A particle in a polyiamond of 17 triangles

·· ·· ·· ▲A ·· ··
·· ·· ▲B ▼C ▲D ▼E
▼F ▲G ▼H ▲I ▼J ▲K
▲L ▼M ▲N ▼O ▲P ▼Q

These equilateral triangles of side 1 are joined along their common edges. Bound the lowest eigenvalue λ₁ of the continuum −∇² with hard walls. How fast do the bounds converge?

Bounds are rounded outwards (lower ones down, upper ones up), and the tabulated levels μ are rounded down. Gaps and errors come from the printed numbers.

The area is 17√3/4, so Faber–Krahn gives λ₁ ≥ 2.468. Along the three lattice directions, chord lengths ℓ are at most (4, 3, 3) in H; (3, 3, 3) in I, J and O; (4, 3, 2) in B, C, G and M. Each chord costs at least π²/ℓ², |∇ψ|² is 2/3 of the three squared derivatives' sum, and no triangle, listed or not, has a smaller Σ1/ℓ² than the first, so λ₁ ≥ (2π²/3)(1/16 + 1/9 + 1/9) ≥ 1.873.

Crouzeix–Raviart functions are linear on each triangle and match only at edge midpoints. Their lowest level μ obeys μu = 16u − 4s, where s sums u over the other edges of an edge's two triangles. By Collatz–Wielandt, the largest s/u for any positive u on the 19 inner edges bounds μ from below:

edge | u | s | s/u ≤
AC | 27 | 40 + 50 = 90 | 3.334
BC | 40 | 27 + 57 + 50 = 134 | 3.350
BH | 57 | 40 + 67 + 84 = 191 | 3.351
CD | 50 | 27 + 40 + 35 + 65 = 167 | 3.340
DE | 35 | 50 + 65 = 115 | 3.286
DJ | 65 | 50 + 35 + 82 + 50 = 217 | 3.339
FG | 35 | 67 + 49 = 116 | 3.315
GH | 67 | 57 + 35 + 49 + 84 = 225 | 3.359
GM | 49 | 35 + 67 + 26 + 36 = 164 | 3.347
HI | 84 | 57 + 67 + 82 + 76 = 282 | 3.358
IJ | 82 | 65 + 84 + 76 + 50 = 275 | 3.354
IO | 76 | 84 + 82 + 46 + 42 = 254 | 3.343
JK | 50 | 65 + 82 + 21 = 168 | 3.360
KQ | 21 | 50 + 19 = 69 | 3.286
LM | 26 | 49 + 36 = 85 | 3.270
MN | 36 | 49 + 26 + 46 = 121 | 3.362
NO | 46 | 76 + 36 + 42 = 154 | 3.348
OP | 42 | 76 + 46 + 19 = 141 | 3.358
PQ | 19 | 21 + 42 = 63 | 3.316

So μ ≥ 16 − 4×121/36 = 23/9, from MN. Liu's bound 1/λ₁ ≤ 1/μ + (0.1893h)² allows for what such functions miss on triangles of side h. With h = 1 it gives λ₁ ≥ 2.341. From above, take a continuous piecewise linear ψ with these values on the lattice with h = 1/2, where dots lie on the wall:

                 ·
               ·   ·
             ·   4   ·   ·   ·
           ·   9  10   5   ·
 ·   ·   ·  12  17  13   ·
   ·   5  13  20  20  11   ·
     ·  10  17  19  15   7   ·
   ·   4   8  11  11   7   ·
 ·   ·   ·   ·   ·   ·   ·

With Σψ² = 3334 and Σψψ′ = 8115 over neighbouring pairs, λ₁ ≤ 32(10002 − 8115)/(10002 + 8115) ≤ 3.334. On finer meshes, the same two methods give:

h | edges | μ | lower | upper | gap/upper | time
1/2 | 89 | 2.9303 | 2.8553 | 3.3249 | 14% | 10 ms
1/4 | 382 | 3.0277 | 3.0073 | 3.1459 | 4.4% | 20 ms
1/8 | 1580 | 3.058926 | 3.05369 | 3.09563 | 1.4% | 50 ms
1/16 | 6424 | 3.06909 | 3.06777 | 3.08082 | 0.42% | 0.5 s (also bounding λ₂ to λ₅)

Given λ₂ ≥ 6.77 from the last mesh, Lehmann–Goerisch with 1565 quartic functions narrows this to 3.074167 ≤ λ₁ ≤ 3.074200.

Against λ₁ ≈ 3.07418, halving h divides the lower bound's error by 3.27, 3.26 and 3.20 in turn, and the upper bound's by 3.50, 3.34 and 3.23. The widest corners are 240°, where ψ grows as r^(3/4), so the factor should tend to 2^(3/2) = 2.83 rather than 4.